Slowest relaxation of a stirred mixture of 3 species

N particles react by
2A ⇌ A + C, k = 1 forward, 1 back
2A ⇌ B + C, k = 3 forward, 1 back
A + B ⇌ A + C, k = 1 forward, 3 back
A + B ⇌ 2B, k = 3 forward, 1 back
A + B ⇌ B + C, k = 1 forward, 1 back
A + C ⇌ 2C, k = 1 forward, 1 back
at rates k·nn′/N, or k·n(n − 1)/N for like reactants. Bound the master equation's least nonzero decay rate Δ, over all compositions, as N → ∞.

All bounds are rounded outwards (lower ones down, upper ones up). The percentage width comes from the printed bounds.

Write dp/dt = −Hp/N. Detailed balance holds at A:B:C = 1:3:1, so H is similar to a sum of positive terms hᵢⱼ, one for each pair of particles. Two particles: H = [[8,0,−1,0,−1,0], [0,5,−3,−2,−1,0], [−2,−1,5,0,0,−2], [0,−3,0,2,0,0], [−6,−1,0,0,2,0], [0,0,−1,0,0,2]] on AA,AB,AC,BB,BC,CC. So a pair term has norm at most 9.541.

Upper bounds. The fractions obey a′ = −7a² − 4ab + b² + 3bc + c², b′ = 3a² + 2ab + 3ac − b² − bc, c′ = 4a² + 2ab − 3ac − 2bc − c². Near an equilibrium, linear observables are eigenfunctions up to an error of order 1/√N, so each nonzero eigenvalue x of the linearized dynamics is at least Δ. Its matrix is minus the Jacobian. For example, by composition A:B:C,
1:3:1 has [[26,−5,−11], [−15,5,0], [−11,0,11]]/5, x(5x² − 42x + 55) = 0, so Δ ≤ (21 − √166)/5 ≤ 1.62319.

Lower bounds. H² sums products of pair terms that coincide (≥ 0), share one particle (T) or are disjoint (R ≥ 0). If T + tR ≥ κH for n particles and some fixed t, averaging over the n-subsets of N particles gives T + tR(n − 3)/(N − 3) ≥ κH(N − 2)/(n − 2). For large N the left side is at most H², so Δ ≥ κ/(n − 2). For n = 3, κ is the least generalized eigenvalue away from the zero mode. On the class of connected states on which H acts:
AAA,AAB,AAC,ABB,ABC,ACC,BBB,BBC,BCC,CCC: H = [[24,0,−2,0,−1,0,0,0,0,0], [0,18,−6,−2,−2,0,0,−2,0,0], [−6,−2,18,0,0,−4,0,0,−2,0], [0,−6,0,12,−3,0,−6,−2,0,0], [−18,−4,0,−2,12,−6,0,−2,−4,0], [0,0,−4,0,−1,12,0,0,0,−6], [0,0,0,−6,0,0,6,0,0,0], [0,−6,0,−2,−3,0,0,6,0,0], [0,0,−6,0,−2,0,0,0,6,0], [0,0,0,0,0,−2,0,0,0,6]], T = [[390,4,−58,2,−26,12,0,2,8,0], [36,226,−156,−42,−28,30,12,−20,18,0], [−174,−52,240,2,13,−80,0,4,−28,18], [54,−126,18,122,−27,18,−66,−4,6,0], [−468,−56,78,−18,118,−84,6,−16,−44,18], [36,10,−80,2,−14,108,0,0,6,−66], [0,36,0,−66,9,0,42,6,0,0], [54,−60,36,−4,−24,0,6,26,6,0], [72,18,−84,2,−22,18,0,2,28,0], [0,0,6,0,1,−22,0,0,0,30]], κ = 0.9245
So Δ ≥ 0.924.

Lower bounds on Δ as n grows. Knabe's version uses only the n-particle gap ε and the pair term's norm, and the other columns are κ/(n − 2):
n | largest matrix | gap ε of H ≥ | Knabe (ε − 9.541)/(n − 2) | t = 0 | t = 1 | t = 100 | seconds
3 | 10 | 3.042 | none | 0.924 | 0.924 | 0.924 | 0.02
4 | 15 | 4.698 | none | 1.10 | 1.22 | 1.603 | 0.03
5 | 21 | 6.336 | none | 1.21 | 1.34 | 1.6141 | 0.03
7 | 36 | 9.595 | 0.0108 | 1.32 | 1.44 | 1.6188 | 0.03
10 | 66 | 14.47 | 0.616 | 1.41 | 1.51 | 1.6207 | 0.04
15 | 136 | 22.59 | 1.00 | 1.48 | 1.554 | 1.6217 | 0.1
25 | 351 | 38.82 | 1.273 | 1.539 | 1.584 | 1.62238 | 0.7

So 1.62238 ≤ Δ ≤ 1.62319, a width of 0.050% of the upper bound. A worst state (uncertified) at n = 25, t = 100 has mean composition 19:59:22%, against 20:60:20% for the best equilibrium above.